# Superexchange as a rigorous lower bound: 6 electrons in 5 orbitals of triplet vinyl fluoride with its C1–C2 bond stretched to 2.40 Å

Triplet vinyl fluoride (C₂H₃F, SMILES C=CF, with its heavy atoms numbered from the left), with its C1–C2 bond stretched from 1.42 to 2.40 Å. We keep 6 electrons in 5 atom-centred combinations of ROHF/6-31G* orbitals of the triplet, and freeze the other 18. They are 1 = p(F), 2 = sp(C1→C2), 3 = sp(C2→C1), 4 = p(C1), 5 = p(C2). Only the Coulomb integrals (pp|qq) and the larger exchange integrals (pq|pq) are kept, and the mean field of the others is included in h.

H = Σ h_pq E_pq + ½ Σ (pq|rs) (E_pq E_rs − δ_qr E_ps), where E_pq = a†_p↑ a_q↑ + a†_p↓ a_q↓. It is defined by these rounded integrals, in units of 5 millihartree, with h_pq = h_qp and (pq|rs) = (qp|rs) = (rs|pq). Any others are zero.
h11 = −511, h22 = −380, h33 = −453, h44 = −332, h55 = −420, h12 = 1, h13 = −3, h15 = −22, h23 = −26, h24 = −1, h25 = 1, h35 = 9
(11|11) = 182, (11|22) = 38, (11|33) = 66, (11|44) = 32, (11|55) = 67, (22|22) = 124, (22|33) = 64, (22|44) = 103, (22|55) = 50, (33|33) = 135, (33|44) = 50, (33|55) = 107, (44|44) = 113, (44|55) = 41, (55|55) = 124
(24|24) = 8, (35|35) = 10

Proved bounds are rounded outwards, and the gaps between them come from the printed numbers. Means, estimates and other approximate numbers below are rounded one at a time, so a list of them can miss its exact total in the last digit, and one that shows as zero may just be small. The bounds and gains that are used to compare choices come from unrounded coefficients, so a proof with rounded ones can differ from them. Choices that are combined are tuned again together, so their gains do not simply add.

The aim is to bound the lowest energy E of 6 electrons from below, starting from the limit of weak hopping. Write n_p = E_pp, T_pq = E_pq + E_qp and S_p for the spin in orbital p, with numbers in place of subscripts, as in T12.

## Charges, spins and hops

An exchange integral K = (pq|pq) contributes −2K S_p·S_q − ½ K n_p n_q, and also moves a pair between the occupations (n_p, n_q) = (2, 0) and (0, 2) with the amplitude K. Adding K to the energy of each of those two makes that pair hopping a square. Dropping these squares leaves
H ≥ D + T12 − 3 T13 − 22 T15 − 26 T23 − T24 + T25 + 9 T35 − 16 S2·S4 − 20 S3·S5,
where D depends only on the occupations. It is Σ h_pp n_p, plus (pp|pp) for each doubly occupied orbital, plus ((pp|qq) − ½ K) n_p n_q for each p < q, less K where they hold (2, 0) or (0, 2).

Writing the occupations of orbitals 1 to 5 in a row, D is lowest for 21111, where it is −1613. If the hops t T_pq between two singly occupied orbitals lead to occupations that are higher by Δ and Δ′, second-order perturbation theory lowers their singlet by J ≈ 2t²/Δ + 2t²/Δ′. That is Anderson's superexchange, which is an estimate and not a bound.

| hop | t | rise in D | estimated J |
| --- | --- | --- | --- |
| T12 | 1 | 121 (to 12111) | none |
| T13 | −3 | 90 (to 11211) | none |
| T15 | −22 | 90 (to 11112) | none |
| T23 | −26 | 74 (to 22011), 57 (to 20211) | 41.99 |
| T24 | −1 | 4 (to 22101), 19 (to 20121) | 0.61 |
| T25 | 1 | 76 (to 22110), 72 (to 20112) | 0.05 |
| T35 | 9 | 11 (to 21210), 24 (to 21012) | 21.48 |

## A trial state

H is small enough to diagonalize numerically, so we use the ground state to choose the total spin and up to six ways to pair the spins. Start from a spin state Φ with the occupations 21111, creating the electrons in the order of their orbitals. A bracket [pq] means that the spins of p and q are ↑↓ − ↓↑. Then mix in the hops, with amplitudes that are tuned between 0 and twice the estimate −t/Δ, and rounded:
Φ = 10[23][45] − 3[24][35]
X = −0.02 E21 + 0.03 E31 + 0.25 E51 + 0.29 E23 + 0.34 E32 + 0.03 E24 + 0.02 E42 − 0.01 E52 − 0.18 E35 − 0.21 E53
ψ = (1 + X + X²/2) Φ
Summing exactly over its determinants gives, for the main couplings and hops,
⟨S2·S3⟩ ≈ −0.54, ⟨S2·S4⟩ ≈ 0.13
⟨T15⟩ ≈ 0.41, ⟨T23⟩ ≈ 1.57, ⟨T35⟩ ≈ −0.11
The hops contribute −51.195 to its energy and the rest of H −1599.698, both rounded up, so E ≤ −1650.89.

## Completing the square on each hop

When orbitals p and q hold two electrons, T_pq connects only their singlet |s⟩ to |20⟩ and |02⟩, each with the amplitude √2. For any α, α′ > 0 take the vectors x = α|20⟩ + √2 t|s⟩ and y = α′|02⟩ + √2 t|s⟩. The nonnegative operator xx†/α + yy†/α′ is then that part of t T_pq, plus α|20⟩⟨20| + α′|02⟩⟨02| + J|s⟩⟨s|. When they hold one or three electrons, T_pq has the eigenvalues ±1, so t T_pq + |t| ≥ 0. Altogether,
t T_pq ≥ −F(n_p, n_q) − J |s⟩⟨s|, with J = 2t²/α + 2t²/α′,
where F(2, 0) = α, F(0, 2) = α′, F = |t| when n_p + n_q is odd, and F = 0 otherwise. On singly occupied orbitals |s⟩⟨s| = ¼ − S_p·S_q.

A larger α gives a smaller J, but it is taken from the energy of the ionic occupations, which mustn't sink below the rest. So α can be about Δ, less |t| for each other hop that the transfer leaves with an odd number of electrons, plus the spin energy that the transfer destroys. Occupations with two transfers limit the sum of two α, and at a fixed sum, Σ t²/α is least with each α in proportion to |t|. These values were tuned numerically, and each J is rounded up. To allow for rounding, the tuning for a proof keeps 1.5 millihartree to spare on all the occupations but those of Φ.

| hop | Σ of the sizes of the other hops at its ends | α | α′ | J |
| --- | --- | --- | --- | --- |
| T12 | 53 | 0.62 | 63 | 3.26 |
| T13 | 58 | 2 | 40 | 9.45 |
| T15 | 14 | 12 | 278 | 84.15 |
| T23 | 15 | 66 | 57 | 44.21 |
| T24 | 28 | 1 | 0.88 | 4.28 |
| T25 | 59 | 52 | 20 | 0.14 |
| T35 | 52 | 12 | 12 | 27 |

A hop that has an odd number of electrons in 21111 itself would lose a whole |t| there. But its two values of F need only have a product of at least t², so move most of the cost to the other side:
T12: F(1, 2) = 25 and F(2, 1) = 0.04
T13: F(1, 2) = 11 and F(2, 1) = 0.82
T15: F(1, 2) = 80 and F(2, 1) = 6.05

Now H is at least D − Σ F plus spin terms. These are −J/4 for each hop whose orbitals are both singly occupied, and the Heisenberg model
3.26 S1·S2 + 9.45 S1·S3 + 84.15 S1·S5 + 44.21 S2·S3 − 11.72 S2·S4 + 0.14 S2·S5 + 7 S3·S5

## Bounding the spins

In 21111 only orbitals 2, 3, 4 and 5 have spins, so concentrate on the couplings among those, and bound each of the others by itself. Each S_p·S_q lies between −¾ and ¼, which gives about −41.44. But a spin can't satisfy all its couplings at once, so split the model into clusters and bound each whole. Three spins with the couplings a, b and c have their lowest doublet at −(a + b + c)/4 − ½ √(a² + b² + c² − ab − bc − ca), because adding (a + b + c)/4 leaves an operator whose square is constant on doublets. The formula for three spins also gives the lowest singlet of four spins, with a, b, c = J12 + J34, J13 + J24, J14 + J23 in terms of their couplings. Every level of four spins that isn't a singlet appears among the four states with one spin down.

- 44.21 S2·S3 − 11.72 S2·S4 + 0.14 S2·S5 + 7 S3·S5 has a, b, c = 44.21, −4.72, 0.14, so the lowest singlet is near −33.25, the lowest state with one spin down near −34.09 and the state with all spins up near 9.91. It is at least −34.1.

With −J/4 for each hop between lone spins, summed and rounded down, the spin terms in 21111 are at least −34.1 − 18.91 = −53.01.

## Checking the occupations

An empty or doubly occupied orbital has no spin, so it drops out of its clusters, and what is left of each is bounded in the same way, rounding down. What remains is a classical problem: to find the lowest total among the 45 ways to occupy the orbitals. The closest contenders are these.

| occupations | D − D(21111) | Σ F | spin terms, at least | total |
| --- | --- | --- | --- | --- |
| 21111 | 0 | 6.91 | −53.01 | −59.92 |
| 22200 | 20 | 77 | 0 | −57 |
| 22002 | 23 | 81 | 0 | −58 |
| 20220 | 25 | 82.5 | 0 | −57.5 |
| 11112 | 90 | 90 | −58.51 | −58.51 |
| 10221 | 101 | 79.88 | −84.16 | −63.04 |
| 12012 | 130 | 187 | 0 | −57 |
| 00222 | 339 | 395.88 | 0 | −56.88 |

The other 37 have totals of at least −53.46. Hence E ≥ −1613 − 63.04 = −1676.04.

The lower bound is at most 25.15 below the upper bound. Evaluating each nonnegative part in ψ shows where that slack lies.

| part | slack |
| --- | --- |
| the squares for T15 | 0.29 |
| the squares for T23 | 4.75 |
| the squares for T35 | 2.81 |
| the squares for the weaker hops | 1.97 |
| the squares for pair hopping | 0.14 |
| the bounds on the spin terms | 2.40 |
| occupations whose total isn't the lowest | 12.79 |

## Letting α depend on the other orbitals

A transfer can cost much less once other electrons have moved, and a single α has to respect the cheapest case. The least rise in D for each of the main hops between lone spins, first from 21111 and then from any occupations with one electron at each of its ends, is: T23, 57 and −62; T24, 4 and −1; T25, 72 and −42; T35, 11 and −1.

The other orbitals' occupations commute with T_pq, so its squares may depend on them. When they differ from those in 21111, use other values β and β′ in place of α and α′. The singlet then costs 2t²/β + 2t²/β′, and any excess over J, rounded up, becomes F(1, 1).

With everything optimized again and nothing rounded, the bound would be about −1672.09 without any β. From there, using β for one hop would gain (computed, not proved): T23, 12.73; T24, 0.22; T25, 0.02; T35, 2.71. Doing it for all of these would gain 13.50. A hop can help with others though not alone, so start from all of them, and leave out each in turn, smallest gain first, if nine tenths of that total remains. Do it for T23.

| hop | α | α′ | J | β, β′ and F(1, 1) |
| --- | --- | --- | --- | --- |
| T12 | 1.1 | 72 | 1.85 | none |
| T13 | 3.6 | 70 | 5.26 | none |
| T15 | 12 | 247 | 84.59 | none |
| T23 | 96 | 82 | 30.58 | 45, 42, 31.66 |
| T24 | 1.5 | 1.4 | 2.77 | none |
| T25 | 38 | 23 | 0.14 | none |
| T35 | 13 | 18 | 21.47 | none |

T12: F(1, 2) = 44 and F(2, 1) = 0.03
T13: F(1, 2) = 13 and F(2, 1) = 0.7
T15: F(1, 2) = 55 and F(2, 1) = 8.8

The clusters become
- 30.58 S2·S3 − 13.23 S2·S4 + 0.14 S2·S5 + 1.47 S3·S5 has a, b, c = 30.58, −11.76, 0.14, so the lowest singlet is near −23.65, the lowest state with one spin down near −23.86 and the state with all spins up near 4.74. It is at least −23.87.

With −J/4 for each hop between lone spins, summed and rounded down, the spin terms in 21111 are at least −23.87 − 13.74 = −37.61.

| occupations | D − D(21111) | Σ F | spin terms, at least | total |
| --- | --- | --- | --- | --- |
| 21111 | 0 | 9.53 | −37.61 | −47.14 |
| 21210 | 11 | 52.03 | −4.01 | −45.04 |
| 22002 | 23 | 68.1 | 0 | −45.1 |
| 20211 | 57 | 102.9 | 0 | −45.9 |
| 22011 | 74 | 119.4 | 0 | −45.4 |
| 11211 | 90 | 48 | −90.56 | −48.56 |
| 11112 | 90 | 96.66 | −39.26 | −45.92 |
| 10221 | 101 | 67.4 | −84.6 | −51 |
| 12201 | 102 | 68.5 | −84.6 | −51.1 |
| 12111 | 121 | 72 | −96.34 | −47.34 |

The other 35 have totals of at least −44.5. Hence E ≥ −1613 − 51.1 = −1664.1.

The lower bound is at most 13.21 below the upper bound. Evaluating each nonnegative part in ψ shows where that slack lies.

| part | slack |
| --- | --- |
| the squares for T15 | 1.77 |
| the squares for T23 | 0.78 |
| the squares for T35 | 2.53 |
| the squares for the weaker hops | 2.06 |
| the squares for pair hopping | 0.14 |
| the bounds on the spin terms | 0.75 |
| occupations whose total isn't the lowest | 5.17 |
| rounding of the total and of the rows above | 0.01 |

## Result

So −1664.10 ≤ E ≤ −1650.89 is proved for this Hamiltonian. The window is 13.21 wide (about 66 millihartree). Diagonalizing in floating point gives E ≈ −1651.11, which isn't part of the proof.